The ground-state spin of spins 3/2 on a square orthobicupola

All 16 sites have spin s = 3/2. H = Σ J Sᵢ·Sⱼ over 32 bonds:
J = 1 on the path 1–2–…–8, 1–8, 1–9, 1–13, 2–9, 2–13, 3–10, 3–14, 4–10, 4–14, 5–11, 5–15, 6–11, 6–15, 7–12, 7–16, 8–12, 8–16, 9–10, 9–12, 10–11, 11–12, 13–14, 13–16, 14–15, 15–16
Without diagonalizing, which total spin from 0 to 24 has the least energy E(S)? M is the total Sᶻ.

Bounds are rounded outwards (lower ones down, upper ones up). Differences and the percentage come from the printed bounds.

Lieb–Mattis fails on the loop 1–2–9–1, with its 3 antiferromagnetic bonds. A best collinear state turns 3, 4, 7, 8, 9, 11, 13, 15 down and frustrates 1–2, 3–4, 5–6, 7–8, for an energy −72 + 2×9 = −54 and |M| = 0.

S(A) sums the spins on the sites A, and a ⊗ b → c gives the sizes of two spins and of their sum. In a coupled state Sᵢ acts as gᵢS(A) (projection theorem), with g = 1 at first. Joining A to B adds the energy K times the product S(A)·S(B), where K = Σ J gᵢgⱼ over the bonds between them:
  Align S(1,12,16) to 9/2: g = 1/3.
  Align S(3,9,13) to 9/2: g = 1/3.
  Align S(5,10,14) to 9/2: g = 1/3.
  Align S(7,11,15) to 9/2: g = 1/3.
  S₂ with S(3,9,13), 3/2 ⊗ 9/2 → 3: product (12 − 3.75 − 24.75)/2 = −8.25, K = 3×1×(1/3) = 1, energy −8.25; g scales by (3.75 − 8.25)/12 = −3/8 and 11/8.
  S₆ with S(7,11,15), 3/2 ⊗ 9/2 → 3: product (12 − 3.75 − 24.75)/2 = −8.25, K = 3×1×(1/3) = 1, energy −8.25; g scales by (3.75 − 8.25)/12 = −3/8 and 11/8.
  S(2,3,9,13) with S(6,7,11,15), 3 ⊗ 3 → 6: product (42 − 12 − 12)/2 = 9, K = 0, energy 0; g scales by 1/2 and 1/2.
  S(1,12,16) with S₈, 9/2 ⊗ 3/2 → 3: product (12 − 24.75 − 3.75)/2 = −8.25, K = 3×1×(1/3) = 1, energy −8.25; g scales by (24.75 − 8.25)/12 = 11/8 and −3/8.
  S₄ with S(5,10,14), 3/2 ⊗ 9/2 → 3: product (12 − 3.75 − 24.75)/2 = −8.25, K = 3×1×(1/3) = 1, energy −8.25; g scales by (3.75 − 8.25)/12 = −3/8 and 11/8.
  S(1,8,12,16) with S(4,5,10,14), 3 ⊗ 3 → 6: product (42 − 12 − 12)/2 = 9, K = 0, energy 0; g scales by 1/2 and 1/2.
  S(1,4,5,8,10,12,14,16) with S(2,3,6,7,9,11,13,15), 6 ⊗ 6 → 0: product (0 − 42 − 42)/2 = −42, K = 4×1×(−3/16)×(11/48) + 16×1×(11/48)×(11/48) = 385/576, energy −2695/96.
So min E ≤ −4×8.25 − 2695/96 = −5863/96, with S = 0. A matrix-product state certifies E(0) ≤ −64.104. Any sector with a lower bound above that is out.

Split H − 3.5M into solvable pieces and their symmetry images, whose minima add up to a lower bound. M′ is a piece's own M:
  0.25 S(1,2,9)² − 0.75M′ is least at spin 1/2: 0.25×0.75 − 0.75×(1/2) = −0.1875 [8 images]
  0.5 S(1,12)·S(8,9) − M′ is least at 3 ⊗ 3 → 1: 0.5×(−11) − 1×1 = −6.5 [8 images]
  0.5 S(9,11)·S(10,12) − 0.75M′ is least at 3 ⊗ 3 → 1: 0.5×(−11) − 0.75×1 = −6.25; likewise S(13,15)·S(14,16)
Bonds in several pieces get their full J: 2×0.5 = 1 on 1–2, 1–8, 1–9, 9–10 (and bonds equivalent by symmetry). The pieces' fields total 2×1 + 2×0.75 = 3.5 on every site. Subtract the squares' s(s+1) terms, 22.5. The sum is −8×0.1875 − 8×6.5 − 2×6.25 − 22.5 = −88.5, so at M = S, E(S) ≥ −88.5 + 3.5S. That reaches −64.104 at S ≈ 6.97, and excludes S ≥ 7.

A moment bound minimizes ⟨H⟩ requiring only ⟨O†O⟩ ≥ 0 for spin polynomials O of a given degree (at degree 3, scalars and vectors on connected sites), and that S² acts as S(S+1) in the moments used. Optimality adds two facts about a sector's lowest state: ⟨[H, Sᵢ·Sⱼ×Sₖ]⟩ = 0, and ⟨[O, [H, O]]⟩ ≥ 0 for O = Σ c Sᵢ·Sⱼ. Certified bounds on E(S) (costs are for S = 0), with a dash where one wasn't run:
S | multiplets | degree 1 (15 moments, <0.1 s) ≥ | degree 2 (568, 1 s) ≥ | + optimality (568, 2 s) ≥ | + degree 3 (3451, 21 s) ≥ | trial ≤
0 | 8,976,188 | −90.001 | −64.587 | −64.488 | −64.176 | −64.104
1 | 2.6×10⁷ | −89.584 | −64.155 | −64.057 | −63.746 | −63.625
2 | 3.9×10⁷ | −88.750 | −63.272 | – | – | –
3 | 4.8×10⁷ | −87.498 | −61.942 | – | – | –
4 | 5.1×10⁷ | −85.828 | −60.165 | – | – | –
5 | 4.9×10⁷ | −83.738 | −57.939 | – | – | –
6 | 4.3×10⁷ | −81.225 | −55.260 | – | – | –
7 | 3.6×10⁷ | −78.289 | −52.125 | – | – | –
The spins not listed are already excluded.

Degree 1 removes none; degree 2 removes S = 2 to 6; optimality removes S = 1. E(0) is enclosed to 0.072 (0.11% of 64.104). So the ground state has S = 0, as the collinear state suggests. The lowest level of another spin lies between −63.746 + 64.104 = 0.358 and −63.625 + 64.176 = 0.551 higher. In H − hM, no higher spin crosses before h = 0.358.

Uncertified, symmetrized ⟨Sᵢ·Sⱼ⟩ at S = 0 in the last relaxation (trial state in brackets), for one bond of each symmetry class: 1.63 (1.68) on 1–2, −2.99 (−2.99) on 1–8, −2.43 (−2.44) on 1–9, −2.49 (−2.48) on 9–10.